The anatomy of a DQG certificate for HSeOH with its H1–O–Se–H2 dihedral at 180°, (10e, 8o)

The model geometry is C1, with these bond lengths in Å: Se–O 1.81; O–H1 0.97; Se–H2 1.48. Angles: H1–O–Se 106°, H2–Se–O 97°. Dihedral: H1–O–Se–H2 −91°. From there the two halves turn rigidly about Se–O, until the dihedral H1–O–Se–H2 is 180°. H is the Coulomb Hamiltonian of 10 electrons in the 8 natural orbitals of a singlet CASSCF/cc-pVDZ solution, with 17 inner orbitals kept full. This finite model is defined by its integrals in double precision, and its lower bounds say nothing about the continuum.

Orbitals (main atomic weights; outer means beyond the valence shells):
1: on Se; Se 4s 80%, Se 4p 10%
2: on O; O 2s 76%, O 2p 14%
3: O 2pπ
4: σ(O–H1); O 2p 66%, H1 1s 29%
5: σ(Se–O); O 2p 64%, Se 4p 33%
6: σ*(Se–O); Se 4p 51%, O 2p 25%, non-valence 15%
7: σ*(O–H1); H1 1s 56%, O 2p 22%, non-valence 14%
8: outer O p

The determinant Φ with occupations |22222000⟩ lies at −2475.7956 hartree. E is H's lowest singlet eigenvalue, in millihartree (mEh) from there, and −E will be called the correlation energy. Which spin and symmetry blocks of the D, Q and G conditions carry the lower bound, and which squares hold its slack?

Energy bounds are rounded outwards (lower ones down, upper ones up). The gaps and percentages that follow come from the printed numbers, except the channels' shares in Φ and Ψ, which are rounded to add up to 100%.

⟨H⟩ is linear in the one- and two-electron density matrices (the moments), so its minimum under conditions that every state obeys is a lower bound, here certified in interval arithmetic. The minimizing moments are called the optimum. With annihilators a, occupations n = a†a and their total N, ⟨B†B⟩ ≥ 0 for any linear combination B of monomials aa (D), a†a† (Q) or a†a (G). The moments are spin-invariant, and obey the sum rules ⟨X(N − 10)⟩ = ⟨XS_z⟩ = 0 for X = 1 or a†a. So the 10 electrons form 15 singlet and 30 triplet pairs, and the 6 holes 6 and 9. The singlet operators are P(p,q) = (a_p↑a_q↓ + a_q↑a_p↓)/√2, P(p,p) = a_p↑a_p↓ and C(p,q) = (a†_p↑a_q↑ + a†_p↓a_q↓)/√2, and the triplets are represented by R(p,q) = a_p↑a_q↑ and M(p,q) = a†_p↑a_q↓. Each condition thus splits into a singlet and a triplet channel, which are matrices with a row for each operator.

Full CI (1,176 singlet functions) gives a state Ψ with the leading weights |22222000⟩ 0.961, |22220200⟩ 0.012, |22202020⟩ 0.0068, |22121101⟩ 0.0060, |22211110⟩ 0.0050, |22112011⟩ 0.0045 and occupations 1.999, 1.998, 1.982, 1.976, 1.964, 0.038, 0.025, 0.017. Ψ proves E ≤ −99.15 and is numerically exact, so a lower bound's gap to that is its own slack. DQG gives E ≥ −103.52 in 1.4 s, a gap of 4.37 mEh, or 4.4% of the correlation energy.

The multipliers found write H − L = Σ w B†B, with L the bound and w ≥ 0 in mEh, up to the sum rules and the spin average. So in Φ the squares add up to −L = 103.52 mEh. These are the largest, with the leading terms of each normalized B (all such details are uncertified).
block | terms of B that annihilate Φ | its other terms | w | ⟨B†B⟩ in Φ | product
G singlet | 0.59 C(3,8) − 0.58 C(4,7) − 0.44 C(5,6) + … | 0.16 C(1,1) − 0.13 C(6,5) − 0.12 C(7,4) + 0.11 C(8,3) − 0.08 C(3,3) + … | 1724 | 0.044 | 75.9
G triplet | 0.65 M(3,8) − 0.54 M(4,7) − 0.32 M(5,6) + … | 0.06 M(7,4) + 0.06 M(6,5) − 0.05 M(8,3) + 0.01 M(7,2) + … | 910 | 0.0094 | 8.55
Q singlet | 0.93 P†(2,2) + 0.30 P†(1,2) + … | 0.03 P†(6,6) + 0.03 P†(7,7) + 0.02 P†(8,8) − 0.01 P†(6,7) | 1738 | 0.0022 | 3.82
D singlet | 0.69 P(8,8) + 0.58 P(7,7) + 0.42 P(6,6) + … | 0.06 P(4,4) + 0.06 P(3,3) + 0.06 P(5,5) + 0.03 P(2,2) + 0.01 P(1,1) | 344 | 0.011 | 3.78
That is 89% of the sum.

In Ψ they add up to the gap, and the bound would be exact if every B annihilated Ψ. These are the largest there.
block | terms of B that annihilate Φ | its other terms | w | ⟨B†B⟩ in Ψ | product
G singlet | 0.59 C(3,8) − 0.58 C(4,7) − 0.44 C(5,6) + … | 0.16 C(1,1) − 0.13 C(6,5) − 0.12 C(7,4) + 0.11 C(8,3) − 0.08 C(3,3) + … | 1724 | 0.00031 | 0.534
G singlet | 0.70 C(4,7) − 0.41 C(5,6) + 0.35 C(3,8) + … | −0.19 C(4,4) + 0.08 C(5,5) + 0.06 C(2,2) + 0.04 C(1,1) − 0.03 C(6,5) + … | 769 | 0.00051 | 0.392
G singlet | 0.41 C(6,7) + 0.34 C(7,7) − 0.33 C(5,6) + … | 0.36 C(4,4) − 0.13 C(5,5) − 0.10 C(1,1) − 0.08 C(2,2) + … | 476 | 0.00069 | 0.328
G singlet | 0.63 C(7,8) − 0.48 C(4,3) − 0.36 C(2,3) + … | none above 0.01 | 614 | 0.00043 | 0.264
That is 35% of the sum.

Each channel's share of those two sums, over all its squares before rounding, and the bound without it:
channel | rows | in Φ | in Ψ | E ≥ without it | factor on the gap
D singlet | 36 | 5% | 3% | −106.08 | ×1.59
D triplet | 28 | < 1% | 3% | −103.68 | ×1.04
Q singlet | 36 | 8% | 10% | −113.71 | ×3.33
Q triplet | 28 | < 1% | 10% | −105.01 | ×1.34
G singlet | 64 | 75% | 62% | −552 | ×104
G triplet | 64 | 12% | 12% | −110.95 | ×2.70

Without the G singlet, the optimum violates G, for example on orbitals 3 [O 2pπ], 4 [σ(O–H1)], 7 [σ*(O–H1)] and 8 [outer O p]. Take B₁ = a†₈↑a₃↑, B₂ = a†₈↓a₃↓ and B₃ = a†₄↑a₇↑.
rounded mean of | Ψ | optimum
B₁†B₁ = n₃↑(1−n₈↑) = n₃↑ − n₃↑n₈↑ | 0.991 | 0.919
B₂†B₂ = n₃↓(1−n₈↓) = n₃↓ − n₃↓n₈↓ | 0.991 | 0.919
B₃†B₃ = (1−n₄↑)n₇↑ = n₇↑ − n₄↑n₇↑ | 0.012 | 0.080
B₁†B₂ = a†₃↑a₈↑a†₈↓a₃↓ = −a†₃↑a†₈↓a₈↑a₃↓ | 0.005 | 0.001
B₁†B₃ = a†₃↑a₈↑a†₄↑a₇↑ = −a†₃↑a†₄↑a₈↑a₇↑ | 0.029 | 0.271
B₂†B₃ = a†₃↓a₈↓a†₄↑a₇↑ = −a†₃↓a†₄↑a₈↓a₇↑ | 0.038 | 0.271
For B = B₁ + B₂ − 3B₃, the last column gives ⟨B†B⟩ = 0.919 + 0.919 + 9×0.080 + 2×0.001 − 6×0.271 − 6×0.271 = −0.692, against 1.698 in Ψ.

Without the Q singlet, the optimum violates Q, for example on orbitals 2 [on O], 5 [σ(Se–O)] and 6 [σ*(Se–O)]. Take B₁ = a†₆↑a†₆↓, B₂ = a†₅↑a†₅↓ and B₃ = a†₂↑a†₂↓.
rounded mean of | Ψ | optimum
B₁†B₁ = (1−n₆↑)(1−n₆↓) = 1 − n₆↑ − n₆↓ + n₆↑n₆↓ | 0.975 | 0.972
B₂†B₂ = (1−n₅↑)(1−n₅↓) = 1 − n₅↑ − n₅↓ + n₅↑n₅↓ | 0.012 | 0.012
B₃†B₃ = (1−n₂↑)(1−n₂↓) = 1 − n₂↑ − n₂↓ + n₂↑n₂↓ | 0.001 | 0.002
B₁†B₂ = a₆↓a₆↑a†₅↑a†₅↓ = a†₅↑a†₅↓a₆↓a₆↑ | −0.108 | −0.124
B₁†B₃ = a₆↓a₆↑a†₂↑a†₂↓ = a†₂↑a†₂↓a₆↓a₆↑ | −0.018 | −0.046
B₂†B₃ = a₅↓a₅↑a†₂↑a†₂↓ = a†₂↑a†₂↓a₅↓a₅↑ | 0.002 | −0.005
For B = B₁ + 4B₂ + 4B₃, the last column gives ⟨B†B⟩ = 0.972 + 16×0.012 + 16×0.002 − 8×0.124 − 8×0.046 − 32×0.005 = −0.324, against 0.239 in Ψ.

Without the G triplet, the optimum violates G, for example on orbitals 4 [σ(O–H1)], 5 [σ(Se–O)], 6 [σ*(Se–O)] and 7 [σ*(O–H1)]. Take B₁ = a†₇↑a₄↓, B₂ = a†₆↑a₅↓ and B₃ = a†₄↑a₇↓.
rounded mean of | Ψ | optimum
B₁†B₁ = n₄↓(1−n₇↑) = n₄↓ − n₄↓n₇↑ | 0.9826 | 0.9818
B₂†B₂ = n₅↓(1−n₆↑) = n₅↓ − n₅↓n₆↑ | 0.9758 | 0.9731
B₃†B₃ = (1−n₄↑)n₇↓ = n₇↓ − n₄↑n₇↓ | 0.0075 | 0.0100
B₁†B₂ = a†₄↓a₇↑a†₆↑a₅↓ = −a†₄↓a†₆↑a₇↑a₅↓ | 0.0025 | 0.0034
B₁†B₃ = a†₄↓a₇↑a†₄↑a₇↓ = −a†₄↑a†₄↓a₇↓a₇↑ | 0.0835 | 0.1023
B₂†B₃ = a†₅↓a₆↑a†₄↑a₇↓ = −a†₄↑a†₅↓a₇↓a₆↑ | 0.0126 | 0.0458
For B = 2B₁ + B₂ − 16B₃, the last column gives ⟨B†B⟩ = 4×0.9818 + 0.9731 + 256×0.0100 + 4×0.0034 − 64×0.1023 − 32×0.0458 = −0.5389, against 1.0890 in Ψ.

Without the D singlet, the optimum violates D, for example on orbitals 5 [σ(Se–O)], 6 [σ*(Se–O)] and 7 [σ*(O–H1)]. Take B₁ = a₅↓a₅↑, B₂ = a₆↓a₆↑ and B₃ = a₇↓a₇↑.
rounded mean of | Ψ | optimum
B₁†B₁ = n₅↑n₅↓ | 0.977 | 0.977
B₂†B₂ = n₆↑n₆↓ | 0.013 | 0.013
B₃†B₃ = n₇↑n₇↓ | 0.008 | 0.008
B₁†B₂ = a†₅↑a†₅↓a₆↓a₆↑ | −0.108 | −0.117
B₁†B₃ = a†₅↑a†₅↓a₇↓a₇↑ | −0.006 | −0.026
B₂†B₃ = a†₆↑a†₆↓a₇↓a₇↑ | 0.002 | −0.005
For B = B₁ + 6B₂ + 4B₃, the last column gives ⟨B†B⟩ = 0.977 + 36×0.013 + 16×0.008 − 12×0.117 − 8×0.026 − 48×0.005 = −0.279, against 0.325 in Ψ.

Without the Q triplet, the optimum violates Q, for example on orbitals 5 [σ(Se–O)] and 6 [σ*(Se–O)]. For B = a†₅↑a†₆↑, B†B = (1−n₅↑)(1−n₆↑) = 1 − n₅↑ − n₆↑ + n₅↑n₆↑ has the mean 0.0004 in Ψ, but −0.0004 in that optimum.